Grand potential of free fermions on the bilayer trellis lattice with two types of bond at T = 1

The infinite bilayer trellis lattice has sites A, B, C and D in each cell (r₁,r₂). With a bare letter meaning cell 0, the bonds of type 1 are the translates of A–A(1,0), A–B, A–C, A–C(−1,0), B–B(1,0), B–D, B–D(−1,0), C–C(1,0), C–D and D–D(1,0); those of type 2 are the translates of A–C(0,−1) and B–D(0,−1). Spinless fermions hop with the one-particle matrix h, whose elements are −3 on type 1 and −1 on type 2, at zero chemical potential. With Boltzmann's constant 1, bound W = −T ln 2 − Ω, where Ω is the grand potential per site.

Bounds are rounded outwards (lower ones down, upper ones up), and the gaps between them come from the printed numbers.

Over h's eigenvalues ε, Ω = ⟨ε⟩/2 − T⟨ln 2cosh(ε/2T)⟩. So W is the mean of g(x) = ln cosh((1/2)√x) over the spectrum of x = h². As a sum of T ln(1 + x/ν²) over Matsubara frequencies ν, g has derivatives of alternating sign. The largest absolute row sum of h is 16, so x ≤ 256.

Summing the squares in a row of hᵏ gives the diagonal of h²ᵏ.
h²: 5×3² + 1² = 46; h⁴: 46² + 8×18² + 4×9² + 3×6² + 4×3² = 5176; h⁶: 360² + 2×333² + 2×330² + 5×162² + 118² + 2×108² + 8×81² + 2×54² + 16×27² + 3×18² + 2×9² + 2×3² = 808786.

For k = 0, 1, …, the moments mₖ = ⟨xᵏ⟩ begin 1, 46, 5176, 808786, 149087944, 30050249176, 6371400372418. The means of (256 − x)xᵏ begin 210, 6600, 516270, 57961272, 8116264488, 1321463416638.

A Gauss, Radau or Lobatto rule replaces the spectrum by a few weighted nodes with the same moments up to order K, fixing none, one or both ends of x's range as nodes. The others are the roots of a polynomial that is orthogonal under the weight which vanishes at those ends. The rule integrates a Hermite interpolant of g, whose remainder has one sign, so rules with a node at 0 give lower bounds and the others upper bounds.
K = 1: Lobatto gives (105/128) g(0) + (23/128) g(256), so W ≥ 1.312.
   Gauss gives g(46), so W ≤ 2.700.
K = 2: Radau gives (765/1294) g(0) + (529/1294) g(2588/23), so W ≥ 1.884.
   Radau gives (245/262) g(220/7) + (17/262) g(256) ≈ 1.9764 + 0.4741, so W ≤ 2.451.
K = 3: Lobatto gives 0.4907 g(0) + 0.4746 g(78.22) + 0.03467 g(256) ≈ 0 + 1.770 + 0.253, so W ≥ 2.023.
   Gauss, from the roots of 2x² − 373x + 6806, gives (80/97) g(41/2) + (17/97) g(166) ≈ 1.304 + 1.008, so W ≤ 2.312.
K = 4: Radau, from the roots of x² − 256.58x + 11288, gives 0.4130 g(0) + 0.4973 g(56.39) + 0.08970 g(200.2) ≈ 0 + 1.523 + 0.572, so W ≥ 2.095.
   Radau, from the roots of 13345x² − 1803392x + 23870305, gives 0.73410 g(14.873) + 0.24303 g(120.26) + 0.02287 g(256) ≈ 0.9221 + 1.1641 + 0.1671, so W ≤ 2.254.

Gaps are relative to the last row's midpoint, W ≈ 2.18, and some odd K are skipped.
K | W ≥ | W ≤ | gap/W
5 | 2.124 | 2.215 | 4.2%
6 | 2.149 | 2.202 | 2.4%
7 | 2.161 | 2.193 | 1.5%
8 | 2.168 | 2.188 | 0.92%
10 | 2.1744 | 2.1816 | 0.33%
12 | 2.1765 | 2.1794 | 0.13%
14 | 2.1773 | 2.1785 | 0.055%
16 | 2.17768 | 2.17814 | 0.021%
18 | 2.17781 | 2.17801 | 0.0092%
20 | 2.177871 | 2.177949 | 0.0036%
These rules and 20 exact moments took 0.3 s. The high-temperature series begins with about 5.750 − 26.96 + 280.8 − 3929 ≈ −3669, with growing terms. At K = 8, knowing only x ≤ 512 gives W ≤ 2.191, and having no ceiling W ≤ 2.193, which multiply the gap by 1.2 and 1.3.

The derivatives of ½√x tanh(√x/2T) and of √x alternate too. At K = 20, the first gives the energy −2.70622 ≤ ⟨H − μN⟩ ≤ −2.70555 per site, hence for the entropy s = (⟨H − μN⟩ − Ω)/T, 0.16479 ≤ s ≤ 0.16555. The second gives −2.802 ≤ Ω ≤ −2.772 at T = 0.